Model of an ion on its first red and second blue sidebands: seventh level of a sector

A doublet (σz = ±1, σ₊ = σ₋† = |↑⟩⟨↓|) couples to an untruncated oscillator a. In units of a's quantum,
H = a†a + 0.5σz + 0.2(aσ₊ + a†σ₋) + 0.1(a†²σ₊ + a²σ₋).
Enclose the seventh-lowest eigenvalue E among the states that H connects to |0,↓⟩ (no quanta).

Bounds are rounded outwards (lower ones down, upper ones up). Gaps come from the printed numbers.

aσ₊ annihilates |0,↓⟩, and a†²σ₊ and a†σ₋ alternately generate |0,↓⟩, |2,↑⟩, |3,↓⟩, |5,↑⟩, |6,↓⟩, …. In this chain d(n) = ⟨n|H|n⟩ and β(n) = ⟨n−1|H|n⟩², counting sites from 0.
|3j,↓⟩: d(2j) = 3j − 0.5, β(2j) = 0.04(3j).
|3j+2,↑⟩: d(2j+1) = (3j+2) + 0.5 = 3j + 2.5, β(2j+1) = 0.01(3j+2)(3j+1).
Thus d = −0.5, 2.5, 2.5, 5.5, 5.5, 8.5, 8.5, 11.5, … and β = 0, 0.02, 0.12, 0.2, 0.24, 0.56, 0.36, 1.1, ….

For any weight q > 0, a link can lower the energy by at most qψ(n)² + (β/q)ψ(n−1)², by a completed square. So H ≥ diag R, with R(n) = d(n) − q(n) − β(n+1)/q(n+1) and q(0) = 0. For the tail, q(2j) = 0.125(3j) and q(2j+1) = 0.16(3j+2) give
R(2j) = 3j − 0.5 − 0.125(3j) − 0.0625(3j+1) = 2.4375j − 0.5625,
R(2j+1) = 3j + 2.5 − 0.16(3j+2) − 0.32 = 2.52j + 1.86.
Beyond site 9, R(n) ≥ R(10) = 11.625 ≥ x = 9.019, so there the pivots of H − x, eliminated inwards by p(n) = d(n) − x − β(n+1)/p(n+1), are at least q(n). From q(10) = 1.875, rounding down:
p(9): 5.481 − 0.6/1.875 → 5.161
p(8): 2.481 − 1.82/5.161 → 2.128
p(7): 2.481 − 0.48/2.128 → 2.255
p(6): −0.519 − 1.1/2.255 → −1.007
p(5): −0.519 + 0.36/1.007 → −0.162
p(4): −3.519 + 0.56/0.162 → −0.063
p(3): −3.519 + 0.24/0.063 → 0.29
p(2): −6.519 − 0.2/0.29 → −7.209
p(1): −6.519 + 0.12/7.209 → −6.503
p(0): −9.519 + 0.02/6.503 → −9.516
With six negative pivots, Sylvester's law of inertia allows at most six levels below x, so E ≥ 9.019.

Cutting the chain after site 9 can only raise each level (Ritz). At x = 9.021, rounding up:
p(9): 5.479 → 5.479
p(8): 2.479 − 1.82/5.479 → 2.147
p(7): 2.479 − 0.48/2.147 → 2.256
p(6): −0.521 − 1.1/2.256 → −1.008
p(5): −0.521 + 0.36/1.008 → −0.163
p(4): −3.521 + 0.56/0.163 → −0.085
p(3): −3.521 + 0.24/0.085 → −0.697
p(2): −6.521 + 0.2/0.697 → −6.234
p(1): −6.521 + 0.12/6.234 → −6.501
p(0): −9.521 + 0.02/6.501 → −9.517
Seven are negative, so E < 9.021.

Likewise, with more digits and enough sites to converge, for levels 1 to 8:
level | uncoupled | lower | upper
1 | −0.5 | −0.5068 | −0.5067
2 | 2.5 | 2.1254 | 2.1255
3 | 2.5 | 2.8133 | 2.8134
4 | 5.5 | 4.9550 | 4.9551
5 | 5.5 | 5.9248 | 5.9249
6 | 8.5 | 7.8091 | 7.8092
7 | 8.5 | 9.0196 | 9.0197
8 | 11.5 | 10.6594 | 10.6595
Levels 2 and 3 stay at least 0.687 apart.

Levels 6 to 8 have the mean spacing D ≈ 1.43. Each row is a separate certificate, whose pivots keep more digits than the worked ones.
last site kept | lower (pivots) | upper (chain cut there) | gap/D | time
6 | 8.98 | 9.19 | 0.15 | 4 ms
7 | 9.014 | 9.031 | 0.012 | 4 ms
8 | 9.0163 | 9.0213 | 0.0035 | 5 ms
9 | 9.01961 | 9.01973 | 8.4e-5 | 5 ms
10 | 9.0196799 | 9.0196884 | 5.9e-6 | 4 ms
11 | 9.019685907 | 9.019686005 | 6.9e-8 | 4 ms

The uncertified eigenvector's largest weights are 67.2% on |8,↑⟩, 23.8% on |9,↓⟩ and 5.2% on |11,↑⟩, with ⟨a†a⟩ ≈ 8.35 and ⟨σz⟩ ≈ 0.449.